Sum-rule bounds on the Van Vleck susceptibility of boron trifluoride

Boron trifluoride, BF₃, is trigonal planar, in the yz plane with one bond along z. It has B–F = 1.31 Å. Ĥ is the Coulomb Hamiltonian of 10 electrons (22 more are frozen) in 10 orbitals: 4e′⁴ 1e″⁴ 1a₂′² of Hartree–Fock (RHF) in aug-cc-pVDZ, and the 5 virtual combinations spanning their coupled response to a magnetic field along x. Its rounded integrals define a finite-basis problem, not the continuum one. Energies are in Eh, with totals counted from E(RHF) = −323.223 Eh. The Fock levels are 4e′ −0.703 (100% on F), 1e″ −0.689 (100% on F), 1a₂′ −0.665 (100% on F), v₁ 0.890, v₂ 1.205 and v₃ 1.279. Percentages are uncertified weights of orbitals on sets of like atoms and, below, of vectors in excitations i → a of the RHF determinant (only the largest are listed).

ψ is the lowest of 4936 ¹A₁ states (in C₂v). An excited state n, at ω above it, has strength s = |⟨n|L_x|ψ⟩|², with the electrons' angular momentum taken about the centre of nuclear charge. Bound ξ_xx = ½Σs/ω in atomic units, from the sums m_k = Σsωᵏ, which are expectation values in ψ, and a sharp floor under ω. Bounds are rounded outwards. Widths are taken from the printed bounds; other table entries, intermediate steps and diagnostics use unrounded values.

L_x takes ψ into 4836 excited ¹B₂ states, as 43% 4e′ → v₂, 32% 1e″ → v₃ and 24% 1a₂′ → v₁. The lowest (94% 1a₂′ → v₁) has ω ≥ Δ = 1.219. Both ψ and Δ come from an untimed diagonalization, and are then verified. The sums are m₀ = 55.7244, m₁ = 82.9718, m₂ = 125.644 and m₃ = 193.155. Putting every ω at Δ gives Unsöld's ξ_xx ≤ ½m₀/Δ = 27.862/1.219 ≈ 22.9. The mean is a₁ = m₁/m₀ = 1.4890, so by convexity ξ_xx ≥ 27.862/1.4890 ≈ 18.71. With the variance b₁² = m₂/m₀ − a₁² ≈ 0.0377, the worst case is a 2×2 matrix with elements a₁, b₁ and a* that has one level at Δ. That needs a* = 1.219 + 0.0377/(1.4890 − 1.219) ≈ 1.359, so ξ_xx ≤ 27.862/(1.4890 − 0.0377/1.359) ≈ 19.07. From m₃ the true element is a₂ ≈ 1.403, and 27.862/(1.4890 − 0.0377/1.403) ≈ 19.05 is a lower bound again. In general the sums through m_2k fix k Lanczos steps, and ξ_xx = ½m₀/(a₁ − b₁²/(a₂ − b₂²/…)). As the derivatives of 1/ω alternate in sign, this is too low when cut off after a_k (Gauss), and too high when closed by the a* that puts a pole at Δ (Radau):
k | a_k | b_k | a* | ξ_xx ≥ | ≤ | width/middle
1 | 1.489 | 0.1942 | 1.359 | 18.71 | 19.07 | 1.9%
2 | 1.403 | 0.2881 | 3.112 | 19.0565 | 19.0634 | 0.036%
3 | 3.237 | 0.3382 | 2.135 | 19.0630 | 19.0632 | 0.0010%

The 3 steps take 95 ms. At k = 2, Gauss puts the rounded strengths 21.81 at 1.247 and 33.91 at 1.645, and Radau 18.71 at 1.219, 36.99 at 1.625 and 0.02 at 3.160. The uncertified spectrum's main lines are 18.8 at 1.220 (94% 1a₂′ → v₁), 1.34 at 1.560 (61% 1e″ → v₃) and 35.6 at 1.627 (60% 4e′ → v₂). Radau's pole at Δ gives 40% of its bound, and the real level 40% of ξ_xx. The upper side has 2.9% of the unrounded slack.

For comparison, coupled Hartree–Fock with all electrons and all of aug-cc-pVDZ gives ξ_xx = 33.0 (uncertified).